A particle in a wavy disc with the harmonics 2 and 3

A hard wall follows (1.25ρ cos t, ρ sin t), with ρ = 1 + 0.2 cos 2t + 0.05 cos 3t. Bound the lowest eigenvalue λ of the continuum −∇² inside.

Bounds, including those on the sums u and v, are rounded outwards (lower ones down, upper ones up). Percentages come from the printed bounds.

The area is 1.2765625π, so Faber–Krahn gives λ ≥ 4.530. In polar coordinates, these two sums solve −∇²ψ = k²ψ exactly, for k = 2.27 and 2.4:

u = J₀(2.27r) − 0.05 J₁(2.27r) cos θ + 0.91 J₂(2.27r) cos 2θ + 0.31 J₃(2.27r) cos 3θ
v = J₀(2.4r) − 0.2 J₁(2.4r) cos θ + 0.83 J₂(2.4r) cos 2θ + 0.14 J₃(2.4r) cos 3θ

Along the part of the wall that symmetry doesn't repeat, with each term rounded to four decimals and left out if that gives zero:

t | r, θ | u on the wall | v on the wall
0° | 1.563, 0.0° | −0.3861 − 0.0059 + 0.4118 + 0.1217 = 0.1415 | −0.4014 − 0.0066 + 0.3479 + 0.0579 = −0.0022
15° | 1.492, 12.1° | −0.3621 − 0.0090 + 0.3909 + 0.0929 = 0.1127 | −0.3900 − 0.0202 + 0.3388 + 0.0448 = −0.0266
30° | 1.312, 24.8° | −0.2523 − 0.0158 + 0.2866 + 0.0255 = 0.0440 | −0.3061 − 0.0512 + 0.2611 + 0.0126 = −0.0836
45° | 1.092, 38.7° | −0.0377 − 0.0196 + 0.0885 − 0.0289 = 0.0023 | −0.1064 − 0.0726 + 0.0841 − 0.0147 = −0.1096
60° | 0.908, 54.2° | 0.1890 − 0.0167 − 0.1050 − 0.0410 = 0.0263 | 0.1222 − 0.0654 − 0.1022 − 0.0212 = −0.0666
75° | 0.806, 71.5° | 0.3225 − 0.0092 − 0.2276 − 0.0264 = 0.0593 | 0.2615 − 0.0368 − 0.2240 − 0.0137 = −0.0130
90° | 0.800, 90.0° | 0.3307 − 0.2821 = 0.0486 | 0.2702 − 0.2777 = −0.0075
105° | 0.878, 108.5° | 0.2276 + 0.0092 − 0.2553 + 0.0327 = 0.0142 | 0.1622 + 0.0360 − 0.2493 + 0.0169 = −0.0342
120° | 1.015, 125.8° | 0.0538 + 0.0158 − 0.1188 + 0.0534 = 0.0042 | −0.0156 + 0.0600 − 0.1141 + 0.0273 = −0.0424
135° | 1.172, 141.3° | −0.1247 + 0.0177 + 0.0930 + 0.0335 = 0.0195 | −0.1902 + 0.0633 + 0.0872 + 0.0169 = −0.0228
150° | 1.312, 155.2° | −0.2523 + 0.0158 + 0.2866 − 0.0255 = 0.0246 | −0.3061 + 0.0512 + 0.2611 − 0.0126 = −0.0064
165° | 1.405, 167.9° | −0.3174 + 0.0130 + 0.4017 − 0.0853 = 0.0120 | −0.3591 + 0.0373 + 0.3576 − 0.0417 = −0.0059
180° | 1.438, 180.0° | −0.3359 + 0.0118 + 0.4372 − 0.1095 = 0.0036 | −0.3727 + 0.0317 + 0.3856 − 0.0532 = −0.0086

A fine grid with a bound on the second derivative proves u ≥ 0.0020 and v ≤ −0.0021 on the whole wall. As v(0) = 1, a nodal domain of v lies inside, so λ ≤ 2.4² = 5.76. If u were negative somewhere inside, that nodal domain would have the level 2.27², and so by Faber–Krahn an area of at least 1.122π. For r ≤ 0.4, |Jₘ(x)| ≤ (x/2)ᵐ/m! gives u ≥ J₀(0.908) − 0.122 > 0. The remaining area 1.1165625π is too small. So u is positive, and by Barta λ ≥ 2.27² = 5.1529. Linear programs for the coefficients, which must leave a margin for the gaps in the grid, give:

highest order | lower | upper | gap/upper | time
0 | 2.36 | 9.24 | 74% | 0.2 s
1 | 2.56 | 9.04 | 72% | 0.3 s
2 | 5.00 | 5.95 | 16% | 0.4 s
4 | 5.21 | 5.64 | 7.6% | 0.6 s
7 | 5.36 | 5.48 | 2.2% | 0.9 s
11 | 5.404 | 5.438 | 0.63% | 1.3 s
17 | 5.414 | 5.428 | 0.26% | 2.0 s

The best lower bound, 5.414, beats Faber–Krahn by 20%.